Order of two Bloch levels at k = (0, 1, 0) in a base-centred monoclinic lattice with space group Cm

A particle in the infinite continuum has H = −∇² + V, with

V = 2 C₁ + C₂ + 1.5 C₃
C₁ = cos x cos y
C₂ = cos z
C₃ = sin(2x − z)

The coordinates are the phases bᵢ·r of the conventional cell's reciprocal basis, so ∇² = ∂x² + 0.5∂x∂z + 0.75∂y² + 2∂z², with energies in units of ħ²b₁²/2m. Reciprocal vectors G = (h, j, l) have integer entries with h + j even, and |G|² = h² + 0.5hl + 0.75j² + 2l².

At Bloch vector k = (0, 1, 0), sector A is odd under (x, y, z) → (x, −y, z). Sector B is even under (x, −y, z). Bound their lowest levels, E_A and E_B, and Δ = E_B − E_A.

Bounds are rounded outwards (lower ones down, upper ones up). Percentages, and bounds on Δ for this V, come from the printed numbers.

Term by term V ≥ −(2×1 + 1×1 + 1.5×1) = −4.5, and subdividing the cell proves V ≥ v = −4.17.

Sector A has symmetrized waves of kinetic energy 0.75, 2.75, 2.75, …, of which nine are needed.

function | kinetic energy t | mean square
f₁ = sin y | 0.75 | 1/2
f₂ = sin y cos z | 2.75 | 1/4
f₃ = cos x sin 2y | 4 | 1/4
f₄ = sin 2x sin y | 4.75 | 1/4
f₅ = cos(x − z) sin 2y | 5.5 | 1/4
f₆ = sin(2x − z) sin y | 5.75 | 1/4
f₇ = cos(x + z) sin 2y | 6.5 | 1/4
f₈ = sin y cos 2z | 8.75 | 1/4
f₉ = sin(2x − 2z) sin y | 10.75 | 1/4

C₁f₁ = (1/2) f₃
C₂f₁ = f₂
C₃f₁ = f₆
Vf₁ = f₂ + f₃ + 1.5 f₆
C₁f₂ = (1/4) f₅ + (1/4) f₇
C₂f₂ = (1/2) f₁ + (1/2) f₈
C₃f₂ = (1/2) f₄ + (1/2) f₉
Vf₂ = 0.5 f₁ + 0.75 f₄ + 0.5 f₅ + 0.5 f₇ + 0.5 f₈ + 0.75 f₉

So f₁ has energy θ = 0.75, and squared couplings (after normalization) w₂ = 1²/2 = 0.5, w₃ = 1²/2 = 0.5 and w₆ = 1.5²/2 = 1.125. Orthogonal to f₁ and f₂, H ≥ t + v ≥ 2.75 − 4.17 = −1.42. So E = −1.43 is a lower bound if the Schur complement of H − E on f₁ and f₂ is nonnegative. Each other function lowers that by at most the product of its couplings over t + v − E, which leaves 1/2 × [[a, b], [b, c]], with
a = 2.18 − 0.5/1.26 − 1.125/3.01 ≥ 1.409
c = 2.09 − 0.28125/2.01 − 0.125/2.76 − 0.125/3.76 − 0.125/6.01 − 0.28125/8.01 ≥ 1.815
b = 0.5
As a > 0 and ac ≥ b², E_A ≥ −1.43. From above, f₁ + u f₂ has energy (0.75 + u + 1.375 u²)/(1 + 0.5 u²), and u = −0.45 gives E_A ≤ 0.53.

Sector B starts at t = 0.75, 1, 1, …, of which ten are needed.

function | t | mean square
g₁ = cos y | 0.75 | 1/2
g₂ = cos x | 1 | 1/2
g₃ = cos(x − z) | 2.5 | 1/2
g₄ = sin(x − z) | 2.5 | 1/2
g₅ = cos y cos z | 2.75 | 1/4
g₆ = cos(x + z) | 3.5 | 1/2
g₇ = cos x cos 2y | 4 | 1/4
g₈ = cos 2x cos y | 4.75 | 1/4
g₉ = sin(2x − z) cos y | 5.75 | 1/4
g₁₀ = sin(3x − z) | 9.5 | 1/2

C₁g₁ = (1/2) g₂ + (1/2) g₇
C₂g₁ = g₅
C₃g₁ = g₉
Vg₁ = g₂ + g₅ + g₇ + 1.5 g₉
C₁g₂ = (1/2) g₁ + (1/2) g₈
C₂g₂ = (1/2) g₃ + (1/2) g₆
C₃g₂ = (1/2) g₄ + (1/2) g₁₀
Vg₂ = g₁ + 0.5 g₃ + 0.75 g₄ + 0.5 g₆ + g₈ + 0.75 g₁₀

Here θ = 0.75, and w₂ = 1² = 1, w₅ = 1²/2 = 0.5, w₇ = 1²/2 = 0.5 and w₉ = 1.5²/2 = 1.125. Keeping g₁ and g₂, with E = −3.18 below 1 − 4.17:
a = 3.93 − 0.5/1.76 − 0.5/3.01 − 1.125/4.76 ≥ 3.243
c = 4.18 − 0.8125/1.51 − 0.25/2.51 − 0.5/3.76 − 0.5625/8.51 ≥ 3.343
b = 1
As a > 0 and ac ≥ b², E_B ≥ −3.18. From above, g₁ + u g₂ has energy (0.75 + 2 u + u²)/(1 + u²), and u = −0.88 gives E_B ≤ −0.13.

So far −3.71 ≤ Δ ≤ 1.3, which leaves the order open. Now let P project on a sector's n functions of least kinetic energy, listed above or not. Ritz's upper bound ignores the rest. Schur's lower bound keeps the couplings to them, but lowers V to −4.17 among them. Aronszajn's lowers W = V + 4.17 ≥ 0 to WP(PWP)⁻¹PW, and also bounds the second level, which Temple's inequality needs.

sector | n | Ritz (upper) | Schur | Aronszajn | Temple | (upper − best lower)/splitting | time
A | 1 | 0.75 | −1.71 | −1.54 | no bound | 245% | 4 ms
A | 3 | 0.53 | −0.76 | −0.61 | no bound | 122% | 4 ms
A | 7 | 0.39 | −0.30 | −0.18 | −1.50 | 61% | 4 ms
A | 16 | 0.163 | 0.128 | 0.130 | 0.046 | 3.5% | 5 ms
A | 36 | 0.1425 | 0.1402 | 0.1403 | 0.1266 | 0.24% | 7 ms
A | 85 | 0.140749 | 0.140697 | 0.140698 | 0.140125 | 0.0055% | 20 ms
A | 198 | 0.14070483 | 0.14070402 | 0.14070402 | 0.14068875 | 8.7×10⁻⁵% | 75 ms
B | 1 | 0.75 | −3.45 | −3.19 | no bound | 422% | 4 ms
B | 3 | −0.13 | −2.28 | −1.90 | no bound | 190% | 5 ms
B | 7 | −0.42 | −1.41 | −1.20 | no bound | 84% | 5 ms
B | 17 | −0.730 | −0.831 | −0.819 | −1.300 | 9.5% | 6 ms
B | 38 | −0.783 | −0.797 | −0.796 | −0.901 | 1.4% | 9 ms
B | 85 | −0.7920 | −0.7931 | −0.7931 | −0.8088 | 0.12% | 20 ms
B | 189 | −0.7928787 | −0.7928873 | −0.7928871 | −0.7931292 | 0.00090% | 69 ms

Hence −0.93359193 ≤ Δ ≤ −0.93358272, and B is lower. Among all the levels at this k (uncertified), E_A is band 2 and E_B is band 1.

First-order perturbation theory gives Δ = 0, missing the splitting. Second order gives 0.75 − 0.5/2 − 0.5/3.25 − 1.125/5 ≈ 0.121 for A, which is provably too low, by about 2.1% of |Δ|. For B it gives 0.75 − 1/0.25 − 0.5/2 − 0.5/3.25 − 1.125/5 ≈ −3.879, which is provably too low, by about 331% of |Δ|.

With λV in place of V, the two unrounded second-order sums predict Δ ≈ −4 λ².

λ | predicted | certified Δ
−1 | −4.00 | [−0.934, −0.933]
0.25 | −0.250 | [−0.158, −0.157]
0.5 | −1.00 | [−0.408, −0.407]
1 | −4.00 | [−0.934, −0.933]
2 | −16.0 | [−1.82, −1.81]
4 | −64.0 | [−2.91, −2.90]